A particle in a polyomino of 22 squares

· · A B C D E F ·
· G H I J K L M N
O P Q R S T U V ·

A to V are unit squares. Bound the lowest eigenvalue λ of the continuum −∇² in the lettered region, with ψ = 0 on its walls. How much does λ rise when one square is removed?

Bounds, including those on each rise, are rounded outwards (lower ones down, upper ones up). Gaps and rises come from the printed bounds.

Enlarging the region lowers λ, so the enclosing 9×3 box gives λ ≥ π²(1/81 + 1/9) ≥ 1.218. Rounding it into a disc of the same area 22 also lowers it (Faber–Krahn), so λ ≥ 2.4048²π/22 ≥ 0.8258. Along a wall-to-wall chord of length ℓ, the kinetic energy is at least π²/ℓ² per unit probability. Summed over the axis-parallel chords through a point, 1/ℓ² is 1/64 + 1/9 = 73/576 in H, I, J, K, L, M, Q, R, S, T, U and V; 1/36 + 1/9 = 5/36 in A, B, C, D, E and F; 1/64 + 1/4 = 17/64 in G and P; 1/64 + 1 = 65/64 in N and O. So λ ≥ 73π²/576 ≥ 1.250.

The inscribed 6×3 rectangle ABCDEFHIJKLMQRSTUV gives λ ≤ 5π²/36 ≤ 1.371. A better trial state mixes the normalized ground states of two rectangles, each extended by zero: u₁ on ABCDEFHIJKLMQRSTUV (6×3, level 1.371) and u₂ on GHIJKLMPQRSTUV (7×2, level 2.669). Where they overlap, (∫uᵢuⱼ, ∫∇uᵢ·∇uⱼ) is (0.781, 1.02) for u₁u₂. These are rounded to the safe side, and ψ = 25u₁ + u₂ has ∫ψ² ≥ 665.05 and ∫|∇ψ|² ≤ 910.544, so λ ≤ 1.370.

Hersch's method gives each shared edge its own number p, and adds p∫ψ² over that edge to the energy on one side and −p∫ψ² on the other, which changes nothing in total. Each square then separates into intervals with these Robin coefficients at their ends (∞ at walls), and λ is at least the lowest square's level. The table gives each interval's two coefficients and its ground state, with rounded constants and coordinates measured within the square, and adds up the exact levels, each rounded down.

square | x ends: ground state | y ends: ground state | level ≥
A | (∞, −0.603): sin(1.05x) | (−0.926, ∞): sin(0.468(1−y)) | 1.100 + 0.218 = 1.318
B | (0.603, −0.201): cos(0.497x − 0.88) | (−0.614, ∞): sin(1.04(1−y)) | 0.247 + 1.072 = 1.319
C | (0.201, 0.035): cos(0.474x − 0.40) | (−0.605, ∞): sin(1.05(1−y)) | 0.225 + 1.095 = 1.320
D | (−0.035, 0.288): cos(0.473x + 0.074) | (−0.605, ∞): sin(1.05(1−y)) | 0.223 + 1.095 = 1.318
E | (−0.288, 0.747): sin(0.459(1−x) + 0.55) | (−0.6, ∞): sin(1.05(1−y)) | 0.211 + 1.108 = 1.319
F | (−0.747, ∞): sin(0.850(1−x)) | (−0.792, ∞): sin(0.774(1−y)) | 0.721 + 0.598 = 1.319
G | (∞, −1.517): sinh(1.31x) | (0.305, ∞): sin(1.74(1−y)) | −1.721 + 3.041 = 1.320
H | (1.517, −0.567): sin(0.261x + 0.17) | (0.509, 0.926): cos(1.12y − 0.43) | 0.068 + 1.251 = 1.319
I | (0.567, −0.199): cos(0.476x − 0.87) | (0.59, 0.614): cos(1.05y − 0.51) | 0.226 + 1.092 = 1.318
J | (0.199, 0.035): cos(0.473x − 0.40) | (0.604, 0.605): cos(1.05y − 0.52) | 0.223 + 1.096 = 1.319
K | (−0.035, 0.287): cos(0.472x + 0.074) | (0.604, 0.605): cos(1.05y − 0.52) | 0.222 + 1.096 = 1.318
L | (−0.287, 0.779): sin(0.480(1−x) + 0.55) | (0.6, 0.6): cos(1.04y − 0.52) | 0.230 + 1.089 = 1.319
M | (−0.779, 2.941): sinh(0.274(1−x) + 0.093) | (0.792, 0.792): cos(1.18y − 0.59) | −0.076 + 1.395 = 1.319
N | (−2.941, ∞): sinh(2.92(1−x)) | (∞, ∞): sin(πy) | −8.551 + 9.869 = 1.318
O | (∞, −2.941): sinh(2.92x) | (∞, ∞): sin(πy) | −8.551 + 9.869 = 1.318
P | (2.941, −0.954): sinh(0.706x + 0.24) | (∞, −0.305): sin(1.35y) | −0.499 + 1.818 = 1.319
Q | (0.954, −0.498): sinh(0.129x + 0.14) | (∞, −0.509): sin(1.16y) | −0.017 + 1.336 = 1.319
R | (0.498, −0.196): cos(0.431x − 0.86) | (∞, −0.59): sin(1.06y) | 0.185 + 1.133 = 1.318
S | (0.196, 0.036): cos(0.471x − 0.39) | (∞, −0.604): sin(1.05y) | 0.221 + 1.098 = 1.319
T | (−0.036, 0.288): cos(0.472x + 0.076) | (∞, −0.604): sin(1.05y) | 0.222 + 1.098 = 1.320
U | (−0.288, 0.747): sin(0.459(1−x) + 0.55) | (∞, −0.6): sin(1.05y) | 0.211 + 1.108 = 1.319
V | (−0.747, ∞): sin(0.850(1−x)) | (∞, −0.792): sin(0.774y) | 0.721 + 0.598 = 1.319

Hence λ ≥ 1.318, set by A, D, I, K, N, O and R. Subdividing tightens this. Each row below uses the optimal p on its grid for the lower bound, and Rayleigh–Ritz with piecewise biquadratic functions for the upper one. Graded parts grow as 1:3:5:… from both ends.

parts per side | numbers p | functions | lower | upper | gap/upper | time
1 | 32 | 65 | 1.319 | 1.335 | 1.2% | 10 ms
2 equal | 152 | 305 | 1.3240 | 1.3318 | 0.59% | 30 ms
4 equal | 656 | 1313 | 1.3273 | 1.3310 | 0.28% | 80 ms
8 equal | 2720 | 5441 | 1.3291 | 1.3308 | 0.13% | 0.3 s
8 graded | 2720 | 5441 | 1.32979 | 1.33060 | 0.061% | 0.3 s
16 graded | 11072 | 22145 | 1.33033 | 1.33057 | 0.018% | 1.5 s

The certificate's 1.318 closes 84% of the gap between the chords' 1.250 and the upper bound 1.33057.

Removing a square can only raise λ. The same method encloses the new level, here for seven of the squares, favouring the well-occupied ones, beside the (uncertified) probability that each held before. Rises are measured from [1.33033, 1.33057].

removed | probability | lower | upper | rise
B | 3.6% | 1.565 | 1.567 | 17% to 18%
C | 5.7% | 1.823 | 1.827 | 37% to 38%
D | 5.4% | 1.738 | 1.741 | 30% to 31%
I | 12% | 1.660 | 1.662 | 24% to 25%
J | 18% | 2.069 | 2.072 | 55% to 56%
K | 17% | 1.911 | 1.914 | 43% to 44%
L | 9.3% | 1.593 | 1.595 | 19% to 20%